Sturmian bounds for Li₂H₄⁹⁺ as a piece of the face-centred cubic lattice

Nuclei 1–6, of charges 3, 1, 1, 1, 1, 3, are fixed at (0,2,2), (1,0,1), (1,1,0), (1,2,1), (2,0,2) and (3,1,2), in units of 0.5/√2. An electron in ℝ³, at distances r₁, …, r₆ from them, has H = −½Δ − 3/r₁ − 1/r₂ − 1/r₃ − 1/r₄ − 1/r₅ − 3/r₆ in atomic units. We enclose its ground energy E.

Bounds are rounded outwards (lower ones down, upper ones up), and the ratios Mv/v up for E's lower bound and down for its upper one. Gaps and percentages of −E come from the printed bounds.

The point group is C₁, and no two sites are equivalent. The table gives the distances Rᵢⱼ, the potential of the other charges Zⱼ, and ⟨H⟩ (rounded up) in each nucleus's own 1s orbital. Distances, overlaps and matrices are shown rounded, but used unrounded.
site | to 1 | to 2 | to 3 | to 4 | to 5 | to 6 | Σ Zⱼ/Rᵢⱼ | 1s energy
1 | 0 | 0.866 | 0.866 | 0.5 | 1 | 1.12 | 7.99 | −12.1
2 | 0.866 | 0 | 0.5 | 0.707 | 0.5 | 0.866 | 12.3 | −7.76
3 | 0.866 | 0.5 | 0 | 0.5 | 0.866 | 1 | 11.6 | −7.57
4 | 0.5 | 0.707 | 0.5 | 0 | 0.866 | 0.866 | 14.0 | −8.00
5 | 1 | 0.5 | 0.866 | 0.866 | 0 | 0.5 | 13.3 | −7.82
6 | 1.12 | 0.866 | 1 | 0.866 | 0.5 | 0 | 7.99 | −12.1
Site 1 gives E ≤ −12.1, and merging all 10 units of charge gives E ≥ −50.

In the inner product of −½Δ + k²/2, k/rᵢ = Σₙ Pᵢₙ/n, where Pᵢₙ projects on the n² Sturmians of shell n about site i (hydrogen orbitals, all with exponent k). So H ≥ −k²/2 exactly when K = Σ ZᵢPᵢₙ/n is at most k (Birman–Schwinger). Past shell N, replacing 1/n by 1/(N+1) raises K and gives a lower bound on E, while replacing it by 0 gives an upper bound. As Σₙ Pᵢₙ = 1, either leaves a finite matrix.

For N = 1, K ≤ 5 + ½Σ ZᵢPᵢ₁, and that sum's nonzero eigenvalues are those of Mᵢⱼ = S(Rᵢⱼ)Zⱼ, with the overlap S(R) = (1+kR)e^(−kR). For a positive v, the top one lies between the least and greatest (Mv)ᵢ/vᵢ (Collatz–Wielandt). At k = 6.6, S(0.5) = 0.159, S(0.707) = 0.053, S(0.866) = 0.022, S(1) = 0.010 and S(1.12) = 0.0052. Here are M and a v:
M | 1 | 2 | 3 | 4 | 5 | 6 | v | Mv/v
1 | 3 | 0.022 | 0.022 | 0.159 | 0.010 | 0.016 | 2 | 3.123
2 | 0.066 | 1 | 0.159 | 0.053 | 0.159 | 0.066 | 1 | 1.636
3 | 0.066 | 0.159 | 1 | 0.159 | 0.022 | 0.031 | 1 | 1.535
4 | 0.476 | 0.053 | 0.159 | 1 | 0.022 | 0.066 | 1 | 2.319
5 | 0.031 | 0.159 | 0.022 | 0.022 | 1 | 0.476 | 1 | 2.217
6 | 0.016 | 0.022 | 0.010 | 0.022 | 0.159 | 3 | 2 | 3.123
So K ≤ 5 + 3.123/2 ≤ 6.6, and E ≥ −21.78.
For the upper bound, K ≥ Σ ZᵢPᵢ₁. At k = 3.8, S(0.5) = 0.434, S(0.707) = 0.251, S(0.866) = 0.160, S(1) = 0.107 and S(1.12) = 0.075. Here are M and a v:
M | 1 | 2 | 3 | 4 | 5 | 6 | v | Mv/v
1 | 3 | 0.160 | 0.160 | 0.434 | 0.107 | 0.225 | 15 | 3.831
2 | 0.479 | 1 | 0.434 | 0.251 | 0.434 | 0.479 | 9 | 3.847
3 | 0.479 | 0.434 | 1 | 0.434 | 0.160 | 0.322 | 8 | 3.860
4 | 1.301 | 0.251 | 0.434 | 1 | 0.160 | 0.479 | 12 | 3.849
5 | 0.322 | 0.434 | 0.160 | 0.160 | 1 | 1.301 | 11 | 3.858
6 | 0.225 | 0.160 | 0.107 | 0.160 | 0.434 | 3 | 15 | 3.823
So K reaches 3.823 ≥ 3.8, and E ≤ −7.22.

More shells, with k tuned, give these bounds in interval arithmetic.
N | functions | tail 10/(N+1) | lower | upper | gap/(−E) | time
1 | 6 | 5 | −21.4 | −7.2 | 103% | 40 ms
2 | 30 | 10/3 | −15.6 | −10.6 | 36% | 30 ms
3 | 84 | 5/2 | −14.4 | −12.8 | 12% | 50 ms
4 | 180 | 2 | −14.05 | −13.53 | 3.8% | 80 ms
6 | 546 | 10/7 | −13.92 | −13.75 | 1.2% | 0.3 s
8 | 1224 | 10/9 | −13.885 | −13.811 | 0.54% | 2.5 s
9 | 1710 | 1 | −13.878 | −13.823 | 0.40% | 4.8 s
From N = 6 to 9 the gap falls like N^−2.8. The upper bound passes site 1's −12.1 by N = 3. An uncertified Ritz calculation in 312 Gaussians gives −13.857.

A cut only misprices the weight beyond it. Here, uncertified, are the N = 9 trial state's weights ⟨Pᵢₙ⟩ in percent, the Gaussians' ⟨1/rᵢ⟩ = −∂E/∂Zᵢ, and the same derivative of the N = 2 lower bound.
site | n=1 | 2 | 3 | 4 | 5 | n>5 | ⟨1/rᵢ⟩ | at N=2
1 | 30.4 | 26.6 | 22.6 | 12.1 | 3.6 | 4.7 | 1.93 | 3.02
2 | 14.0 | 37.2 | 32.6 | 8.0 | 3.2 | 5.0 | 1.60 | 1.79
3 | 10.0 | 32.5 | 36.2 | 11.8 | 3.2 | 6.3 | 1.46 | 1.73
4 | 27.2 | 41.9 | 18.9 | 6.8 | 2.0 | 3.2 | 1.95 | 2.14
5 | 19.6 | 38.6 | 24.5 | 9.5 | 3.4 | 4.4 | 1.74 | 2.04
6 | 29.0 | 25.6 | 23.1 | 13.5 | 3.9 | 4.9 | 1.88 | 2.97
So ⟨−½Δ⟩ ≈ −13.86 + 3×1.93 + 1.60 + 1.46 + 1.95 + 1.74 + 3×1.88 ≈ 4.3. Cutting only some sites from 6 shells to 2 drops the lower bound from −13.92 to −14.39 for {6} (3.4% of −E), −14.37 for {1} (3.3%), −14.04 for {3} (0.87%), −14.02 for {2} (0.72%), −14.02 for {5} (0.72%) and −13.99 for {4} (0.51%).

Multiplying every length by t, at N = 6, with the nuclear repulsion U ≥ 49.62/t:
t | E | gap/(−E) | E + U at least
0.25 | [−31.214, −31.165] | 0.16% | 167
0.5 | [−21.760, −21.686] | 0.34% | 77.4
0.75 | [−16.88, −16.76] | 0.72% | 49.2
1 | [−13.92, −13.75] | 1.2% | 35.7
1.25 | [−11.98, −11.72] | 2.2% | 27.7
1.5 | [−10.65, −10.26] | 3.8% | 22.4
2 | [−9.15, −8.28] | 11% | 15.6
E rises with t (Lieb–Simon), so each row's lower bound holds out to the next, starting from −50 at t = 0. That keeps E + U above Li²⁺'s −4.5 for all t ≤ 2.